Casimir bounds for Cr₁₆ as a polyhedron of 2 triangles, 6 quadrilaterals, 2 pentagons and 2 hexagons

All 16 sites are Cr³⁺ (s = 3/2). H = Σ J Sᵢ·Sⱼ over 26 bonds (model values, cm⁻¹):
J = 10 on the path 1–2–…–16, 1–4, 1–8, 2–6, 3–5, 4–15, 5–16, 7–11, 9–14, 10–13, 12–14, 12–16
Bound E₀, the lowest of its 4.3×10⁹ energies, by splitting H into solvable pieces.

Bounds are rounded outwards (lower ones down, upper ones up). Gaps, the slack and its shares come from the printed numbers.

If H is a sum of pieces, E₀ is at least the sum of their lowest eigenvalues. S(A) sums the spins on the sites A, so S(A)² = Σ s(s+1) + 2Σ Sᵢ·Sⱼ. Two such spins of sizes a and b, coupled to c (written a ⊗ b → c), have S(A)·S(B) = [c(c+1) − a(a+1) − b(b+1)]/2. Images are under the 4 symmetries generated by (1 6)(4 5)(7 8)(9 11)(12 14)(15 16) and (1 9)(2 10)(3 13)(4 14)(5 12)(6 11).

Minimizing each bond, E₀ ≥ −26×10×(3/2)×(3/2 + 1) = −975. That would need S₄·S(1,3,5,15) = −4×3.75 = −15, below its minimum −10.5.

A star is a site with some of its neighbours. A linear program shares the couplings among stars:
  5 S₄·S(1,3,5,15) ≥ −5×(3/2)×(6 + 1) = −52.5; likewise S₅·S(3,4,6,16), S₁₂·S(11,13,14,16) and S₁₄·S(9,12,13,15)
  5 S₁·S(2,4,8) ≥ −5×(3/2)×(9/2 + 1) = −41.25; likewise S₆·S(2,5,7), S₉·S(8,10,14) and S₁₁·S(7,10,12)
  5 S₂·S(1,3,6) ≥ −5×(3/2)×(9/2 + 1) = −41.25; likewise S₁₀·S(9,11,13)
  5 S₃·S(2,4,5) ≥ −5×(3/2)×(9/2 + 1) = −41.25; likewise S₁₃·S(10,12,14)
  5 S₇·S(6,8,11) ≥ −5×(3/2)×(9/2 + 1) = −41.25; likewise S₈·S(1,7,9)
  5 S₁₅·S(4,14,16) ≥ −5×(3/2)×(9/2 + 1) = −41.25; likewise S₁₆·S(5,12,15)
Pairs in several pieces get their full J: 2×5 = 10 on 1–2, 1–4, 1–8, 2–3, 3–4, 4–5, 4–15, 7–8, 15–16 (and pairs equivalent by symmetry). So E₀ ≥ −4×52.5 − 4×41.25 − 2×41.25 − 2×41.25 − 2×41.25 − 2×41.25 = −705. No weights do better: ⟨Sᵢ·Sⱼ⟩ = −3 on 1–2, 1–8, 3–4, 4–15; −2.25 on 1–4, 2–3, 4–5, 7–8, 15–16 (and images) obeys all such inequalities at this energy. But it makes S(3,4,5)² = 11.25 + 2×(−2×3 − 2.25) = −5.25, below its minimum 0.75.

Adding triangles:
  5 S₁·S(2,4,8) ≥ −5×(3/2)×(9/2 + 1) = −41.25; likewise S₆·S(2,5,7), S₉·S(8,10,14) and S₁₁·S(7,10,12)
  5 S₇·S(6,8,11) ≥ −5×(3/2)×(9/2 + 1) = −41.25; likewise S₈·S(1,7,9)
  5 S₁₅·S(4,14,16) ≥ −5×(3/2)×(9/2 + 1) = −41.25; likewise S₁₆·S(5,12,15)
  5 S₂·S(1,3) ≥ −5×(3/2)×(3 + 1) = −30; likewise S₂·S(3,6), S₁₀·S(9,13) and S₁₀·S(11,13)
  5 S(3,4,5)² ≥ 5×(1/2)×(3/2) = 3.75; likewise S(12,13,14)²
  5 S₄·S(1,15) ≥ −5×(3/2)×(3 + 1) = −30; likewise S₅·S(6,16), S₁₂·S(11,16) and S₁₄·S(9,15)
Pairs in several pieces get their full J: 2×5 = 10 on 1–2, 1–4, 1–8, 2–3, 4–15, 7–8, 15–16 (and pairs equivalent by symmetry). Subtract the squares' s(s+1) terms, 30×3.75 = 112.5. So E₀ ≥ −4×41.25 − 2×41.25 − 2×41.25 − 4×30 + 2×3.75 − 4×30 − 112.5 = −675. Bicliques such as S(1,3)·S(2,4) gain nothing.

Any state's mean energy bounds E₀ from above. A collinear state with 2, 4, 5, 7, 8, 10, 12, 14 down frustrates 4–5, 7–8, 12–14, 15–16 and gives −22×22.5 + 4×22.5 = −405. In a coupled state Sᵢ acts as gᵢS(A) (projection theorem), with g = 1 at first. Joining A to B adds the energy K times the product S(A)·S(B), where K = Σ J gᵢgⱼ over the bonds between them:
  Align S(1,3) to 3: g = 1/2.
  Align S(5,7) to 3: g = 1/2.
  Align S(8,14) to 3: g = 1/2.
  Align S(9,13) to 3: g = 1/2.
  Align S(11,16) to 3: g = 1/2.
  Align S(12,15) to 3: g = 1/2.
  S(5,7) with S₆, 3 ⊗ 3/2 → 3/2: product (3.75 − 12 − 3.75)/2 = −6, K = 2×10×(1/2) = 10, energy −60; g scales by (12 − 6)/3.75 = 8/5 and −3/5.
  S(9,13) with S₁₀, 3 ⊗ 3/2 → 3/2: product (3.75 − 12 − 3.75)/2 = −6, K = 2×10×(1/2) = 10, energy −60; g scales by (12 − 6)/3.75 = 8/5 and −3/5.
  S(8,14) with S(9,10,13), 3 ⊗ 3/2 → 3/2: product (3.75 − 12 − 3.75)/2 = −6, K = 3×10×(1/2)×(4/5) = 12, energy −72; g scales by (12 − 6)/3.75 = 8/5 and −3/5.
  S(5,6,7) with S(12,15), 3/2 ⊗ 3 → 9/2: product (24.75 − 3.75 − 12)/2 = 4.5, K = 0, energy 0; g scales by (3.75 + 4.5)/24.75 = 1/3 and 2/3.
  S₄ with S(8,9,10,13,14), 3/2 ⊗ 3/2 → 3: product (12 − 3.75 − 3.75)/2 = 2.25, K = 0, energy 0; g scales by 1/2 and 1/2.
  S(5,6,7,12,15) with S(11,16), 9/2 ⊗ 3 → 3/2: product (3.75 − 24.75 − 12)/2 = −16.5, K = 2×10×(4/15)×(1/2) + 3×10×(1/3)×(1/2) = 23/3, energy −126.5; g scales by (24.75 − 16.5)/3.75 = 11/5 and −6/5.
  S(4,8,9,10,13,14) with S(5,6,7,11,12,15,16), 3 ⊗ 3/2 → 3/2: product (3.75 − 12 − 3.75)/2 = −6, K = 10×(1/2)×(44/75) + 10×(1/2)×(11/15) + 10×(2/5)×(44/75) + 10×(−3/5)×(9/50) + 10×(−6/25)×(11/15) + 2×10×(2/5)×(11/15) = 898/75, energy −71.84; g scales by (12 − 6)/3.75 = 8/5 and −3/5.
  S(1,3) with S₂, 3 ⊗ 3/2 → 3/2: product (3.75 − 12 − 3.75)/2 = −6, K = 2×10×(1/2) = 10, energy −60; g scales by (12 − 6)/3.75 = 8/5 and −3/5.
  S(1,2,3) with S(4…16), 3/2 ⊗ 3/2 → 0: product (0 − 3.75 − 3.75)/2 = −3.75, K = 2×10×(4/5)×(4/5) + 10×(16/25)×(4/5) + 10×(−3/5)×(33/125) + 10×(−44/125)×(4/5) = 13.52, energy −50.7.
So E₀ ≤ −3×60 − 72 − 126.5 − 71.84 − 50.7 = −501.04, with S = 0.

method | certified E₀ | relative gap to −565.10
26 bonds | ≥ −975.00 | 73%
+ 92 stars | ≥ −705.00 | 25%
+ 2 triangles | ≥ −675.00 | 19%
+ 6 bicliques | ≥ −675.00 | 19%
+ mixtures of S(A)², S(B)², S(A)·S(B) on pairs, ≤ 6 connected sites, stars or bicliques (0.6 s) | ≥ −632.65 | 12%
SDP, ⟨O†O⟩ ≥ 0 for O linear in the spins (38 moments, <0.1 s) | ≥ −781.27 | 38%
SDP, O quadratic (1942 moments, 6 s) | ≥ −579.45 | 2.5%
collinear | ≤ −405.00 | 28%
coupled | ≤ −501.04 | 11%
matrix-product state (80 multiplets kept, S = 0, 4 s) | ≤ −565.10 | 0

Uncertified ⟨Sᵢ·Sⱼ⟩, averaged over images, in the matrix-product state (coupled state in brackets): −1.90 (−1.19) on 1–2, −2.67 (−2.64) on 1–4, −2.57 (−2.38) on 1–8, −2.98 (−3.00) on 2–3, −1.57 (−0.67) on 3–4, −0.97 (−1.76) on 4–5, −2.42 (−2.23) on 4–15, −1.57 (−1.41) on 7–8, −2.53 (−2.75) on 15–16. The last split's slack, −565.1 + 675 = 109.9, divides among its pieces by how far their means in that state (from unrounded correlations) exceed their minima:
piece | mean | minimum | share with images
5 S(3,4,5)² | 15.2 | 3.75 | 21%
5 S₂·S(1,3) | −24.4 | −30 | 20%
5 S₁·S(2,4,8) | −35.7 | −41.25 | 20%
5 S₄·S(1,15) | −25.5 | −30 | 16%
5 S₇·S(6,8,11) | −33.5 | −41.25 | 14%
5 S₁₅·S(4,14,16) | −36.8 | −41.25 | 8%
Rounding makes the shares total 99%.